Two-electron density-matrix bounds for quartet FeB, (11e, 10o)

The bond length is set to 1.69 Å. H is the Coulomb Hamiltonian of 11 electrons in the 10 natural orbitals of a ⁴A₂ CASSCF/def2-SVP solution, with 10 inner orbitals (6 a₁, 2 b₁, 2 b₂) kept full. This finite model is defined by its integrals in double precision, and its lower bounds say nothing about the continuum.

Orbitals (C2v labels; main atomic weights):
1 (a₁): σ; B 2s 85%, Fe 4s 8%
2 (a₁): σ; Fe 3d 75%, B 2p 19%
3 (b₁), 4 (b₂): π; Fe 3d 76%, B 2p 23%
5 (a₁): σ; Fe 4s 70%, B 2p 15%
6 (a₁), 7 (a₂): Fe 3dδ
8 (b₁), 9 (b₂): π*; B 2p 72%, Fe 3d 23%
10 (a₁): σ*; B 2p 61%, Fe 4s 18%

The determinant Φ with occupations |2222111000⟩ and unpaired spins up lies at −1286.5451 hartree. E is H's lowest quartet eigenvalue, in millihartree (mEh) from there, and −E will be called the correlation energy. How closely does each positivity condition bound E, and what does it forbid?

Energy bounds are rounded outwards (lower ones down, upper ones up). The gaps and percentages that follow come from the printed numbers, and are rounded down where marked ≥.

⟨H⟩ is linear in the one- and two-electron density matrices (the moments), so its minimum under conditions that every state obeys is a lower bound, here certified in interval arithmetic. The minimizing moments are called the optimum. With annihilators a, occupations n = a†a and their total N, ⟨B†B⟩ ≥ 0 for any linear combination B of monomials aa (D), a†a† (Q) or a†a (G). For aaa (T1) or a†aa (T2), the three-electron terms cancel in ⟨B†B + BB†⟩ ≥ 0. T2′ is ⟨B†B + CC†⟩ ≥ 0, where C is of type a†aa and B adds single annihilators to it. The moments are averaged over the quartet (Ψ's below, too), and obey the sum rules ⟨S²⟩ = 15/4 and ⟨X(N − 11)⟩ = 0 for X = 1 or a†a. So the 11 electrons form 16 singlet and 39 triplet pairs, and the 9 holes 21/2 and 51/2. The 755 distinct moments fill blocks of these sizes.
operators | A₁ | A₂ | B₁ | B₂
D, Q, spin 0 | 22 | 9 | 12 | 12
D, Q, spin 1 | 12 | 9 | 12 | 12
G, spin 0 | 34 | 18 | 24 | 24
G, spin 1 | 34 | 18 | 24 | 24
T1, spin 1/2 | 93 | 73 | 82 | 82
T1, spin 3/2 | 24 | 32 | 32 | 32
T2, spin 1/2 | 284 | 220 | 248 | 248
T2, spin 3/2 | 117 | 105 | 114 | 114

H couples Φ by V = 35 mEh to a function with occupations |2212111100⟩ that lies Δ = 108 above it, so those two alone reach about Δ/2 − √(V² + Δ²/4) = −10. Full CI (5,008 ⁴A₂ functions) gives a state Ψ with the leading weights |2222111000⟩ 0.705, |2212111100⟩ 0.038, |2221111010⟩ 0.038, |2211111110⟩ 0.026, |2202111200⟩ 0.024, |2220111020⟩ 0.024 and occupations 1.966, 1.858, 1.809, 1.809, 1.015, 1.005, 1.005, 0.197, 0.197, 0.139. Another quartet lies only about 67 mEh higher, so an optimum may resemble a mixture of states more than Ψ. Ψ proves E ≤ −281.19 and is numerically exact, so a lower bound's gap to that is its own slack. Among cheaper upper bounds, CISD (250 functions) gives −225, CISDT (1,268 functions) gives −247 and CISDTQ (3,113 functions) gives −271.2, with excitations counted by orbital occupations.

In the ladder, Pauli caps each spin orbital at one electron. An eigenvalue is the least value of a condition's mean square over B with coefficients of norm 1, and the last column has those below −10⁻⁵ of the next two conditions, at each optimum.
conditions | E ≥ | gap | gap over −E | seconds | eigenvalues
D | −9153 | 8871.81 | 3155% | 0.2 | Q −4.5, G −25
D+Pauli | −8122 | 7840.81 | 2788% | 0.3 | Q −1.0, G −7.7
DQ | −4490 | 4208.81 | 1497% | 0.4 | G −3.3, T1 −0.50
DG | −404.9 | 123.71 | 44% | 0.4 | Q −0.31, T1 −0.31
DQG | −359.2 | 78.01 | 28% | 0.4 | T1 −0.063, T2 −0.088
DQG+T1 | −334.7 | 53.51 | 19% | 1.2 | T2 −0.041, T2′ −0.057
DQG+T2 | −314.2 | 33.01 | 12% | 9.0 | T1 −0.010, T2′ −0.027
DQG+T1+T2 | −313.4 | 32.21 | 11% | 11 | T2′ −0.026
DQG+T1+T2′ | −296.49 | 15.30 | 5.4% | 13 | –

D alone lets orbital 2 [σ] hold 4.82 electrons, and Pauli closes 12% of the D gap.

The D+Pauli optimum violates Q, for example on orbital 4 [π]. For B = a†₄↑a†₄↓, B†B = (1−n₄↑)(1−n₄↓) = 1 − n₄↑ − n₄↓ + n₄↑n₄↓ has the mean 0.038 in Ψ, but −0.843 in that optimum. In all, Q closes 46% of the D+Pauli gap. Imposing this inequality alone gains next to nothing.

The DQ optimum violates G, for example on orbitals 7 [Fe 3dδ] and 10 [σ*]. For B = a†₇↑a₁₀↓, B†B = (1−n₇↑)n₁₀↓ = n₁₀↓ − n₇↑n₁₀↓ has the mean 0.031 in Ψ, but −0.667 in that optimum. In all, G closes 98% of the DQ gap. Imposing this inequality alone gains next to nothing. All of G on these 2 orbitals gains next to nothing.

The DG optimum violates Q, for example on orbital 6 [Fe 3dδ]. For B = a†₆↑a†₆↓, B†B = (1−n₆↑)(1−n₆↓) = 1 − n₆↑ − n₆↓ + n₆↑n₆↓ has the rounded mean 0.000 in Ψ, but −0.072 in that optimum. In all, Q closes 37% of the DG gap. Imposing this inequality alone gives E ≥ −401.2, or 8.1% of the gain from Q.

The DQG optimum violates T1, for example on orbitals 3 [π], 5 [σ] and 8 [π*]. Take B₁ = a₈↑a₅↑a₃↓ and B₂ = a₈↑a₅↓a₃↑ (braces are anticommutators).
rounded mean of | Ψ | DQG
{B₁†, B₁} = n₃↓n₅↑n₈↑ + (1−n₃↓)(1−n₅↑)(1−n₈↑) = 1 − n₃↓ − n₅↑ − n₈↑ + n₃↓n₅↑ + n₃↓n₈↑ + n₅↑n₈↑ | 0.037 | 0.038
{B₂†, B₂} = n₃↑n₅↓n₈↑ + (1−n₃↑)(1−n₅↓)(1−n₈↑) | 0.019 | −0.006
{B₁†, B₂} = [n₈↑ + (1−n₈↑)]a†₃↓a†₅↑a₅↓a₃↑ = a†₃↓a†₅↑a₅↓a₃↑ | 0.008 | 0.039
The last column's −0.006 for B₂ is already impossible, and the cross term makes it worse. For B = B₁ − B₂, ⟨B†B + BB†⟩ = 0.038 − 0.006 − 2×0.039 = −0.046, against 0.040 in Ψ. In all, T1 closes 31% of the DQG gap. Imposing this 2×2 block alone gives E ≥ −358.9, or 1.2% of the gain from T1. All of T1 on these 3 orbitals gives E ≥ −358.5, or 2.9% of that gain.

The DQG optimum violates T2, for example on orbitals 3 [π], 5 [σ] and 8 [π*]. Take B₁ = a†₅↓a₈↑a₃↓ and B₂ = a†₅↑a₈↑a₃↑.
rounded mean of | Ψ | DQG
{B₁†, B₁} = n₃↓(1−n₅↓)n₈↑ + (1−n₃↓)n₅↓(1−n₈↑) = n₅↓ − n₃↓n₅↓ + n₃↓n₈↑ − n₅↓n₈↑ | 0.037 | 0.036
{B₂†, B₂} = n₃↑(1−n₅↑)n₈↑ + (1−n₃↑)n₅↑(1−n₈↑) | 0.019 | −0.008
{B₁†, B₂} = −[n₈↑ + (1−n₈↑)]a†₃↓a†₅↑a₅↓a₃↑ = −a†₃↓a†₅↑a₅↓a₃↑ | −0.008 | −0.039
The last column's −0.008 for B₂ is already impossible, and the cross term makes it worse. For B = B₁ + B₂, ⟨B†B + BB†⟩ = 0.036 − 0.008 − 2×0.039 = −0.050, against 0.040 in Ψ. In all, T2 closes 58% of the DQG gap. Imposing this 2×2 block alone gives E ≥ −358.9, or 0.7% of the gain from T2. All of T2 on these 3 orbitals gives E ≥ −358.8, or 0.9% of that gain.

The DQG+T1 optimum violates T2, for example on orbitals 1 [σ], 3 [π] and 8 [π*]. Take B₁ = a†₁↓a₈↑a₁↑ and B₂ = a†₁↓a₃↑a₁↑.
rounded mean of | Ψ | DQG+T1
{B₁†, B₁} = n₁↑(1−n₁↓)n₈↑ + (1−n₁↑)n₁↓(1−n₈↑) = n₁↓ − n₁↑n₁↓ + n₁↑n₈↑ − n₁↓n₈↑ | 0.0058 | 0.0091
{B₂†, B₂} = n₁↑(1−n₁↓)n₃↑ + (1−n₁↑)n₁↓(1−n₃↑) | 0.0049 | 0.0013
{B₁†, B₂} = [n₁↑(1−n₁↓) − (1−n₁↑)n₁↓]a†₈↑a₃↑ = (n₁↑ − n₁↓)a†₈↑a₃↑ | 0.0003 | 0.0057
In the last column the cross term's size exceeds the Cauchy–Schwarz limit √(0.0091×0.0013) = 0.0034. For B = B₁ − 2B₂, ⟨B†B + BB†⟩ = 0.0091 + 4×0.0013 − 4×0.0057 = −0.0085, against 0.0242 in Ψ. In all, T2 closes 40% of the DQG+T1 gap. Imposing this 2×2 block alone gains next to nothing. All of T2 on these 3 orbitals gains next to nothing.

T2′ closes 52% of the DQG+T1+T2 gap. Its eigenvalue −0.026 at that optimum belongs to B = 0.82 a₁₀↑ + 0.13 n₅↓a₅↑ − 0.12 a†₆↓a₆↑a₂↓ − 0.12 a†₇↓a₇↑a₂↓ + 0.12 a₂↑ + …

The optima's moments, here and above, are uncertified. In this selection, n with no arrow counts both spins, and S is an orbital's spin.
rounded mean of | Ψ | DQG+T1+T2′ | DQG+T1 | DQG | DQ
n₁ | 1.966 | 1.948 | 1.906 | 1.889 | 1.072
n₂ | 1.858 | 1.805 | 1.733 | 1.761 | 1.002
n₃, n₄ | 1.809 | 1.773 | 1.728 | 1.711 | 1.000
n₅ | 1.015 | 1.017 | 1.036 | 1.048 | 1.413
n₆, n₇ | 1.005 | 1.035 | 1.096 | 1.119 | 1.250
n₈, n₉ | 0.197 | 0.227 | 0.254 | 0.237 | 1.000
n₁₀ | 0.139 | 0.160 | 0.168 | 0.169 | 1.013
a†₈↑a†₈↓a₃↓a₃↑ | −0.162 | −0.168 | −0.199 | −0.209 | −0.481
a†₁₀↑a†₁₀↓a₂↓a₂↑ | −0.116 | −0.124 | −0.147 | −0.171 | −0.001
a†₈↑a†₈↓a₁↓a₁↑ | −0.053 | −0.056 | −0.092 | −0.111 | 0.000
S₆·S₇ | 0.248 | 0.227 | 0.186 | 0.169 | 0.000
S₅·S₆ | 0.227 | 0.195 | 0.206 | 0.204 | −0.022

So −296.49 ≤ E ≤ −281.19. CISD provably holds at least 225/359.2 ≥ 62.6% of the correlation energy by DQG, and 225/296.49 ≥ 75.8% by DQG+T1+T2′.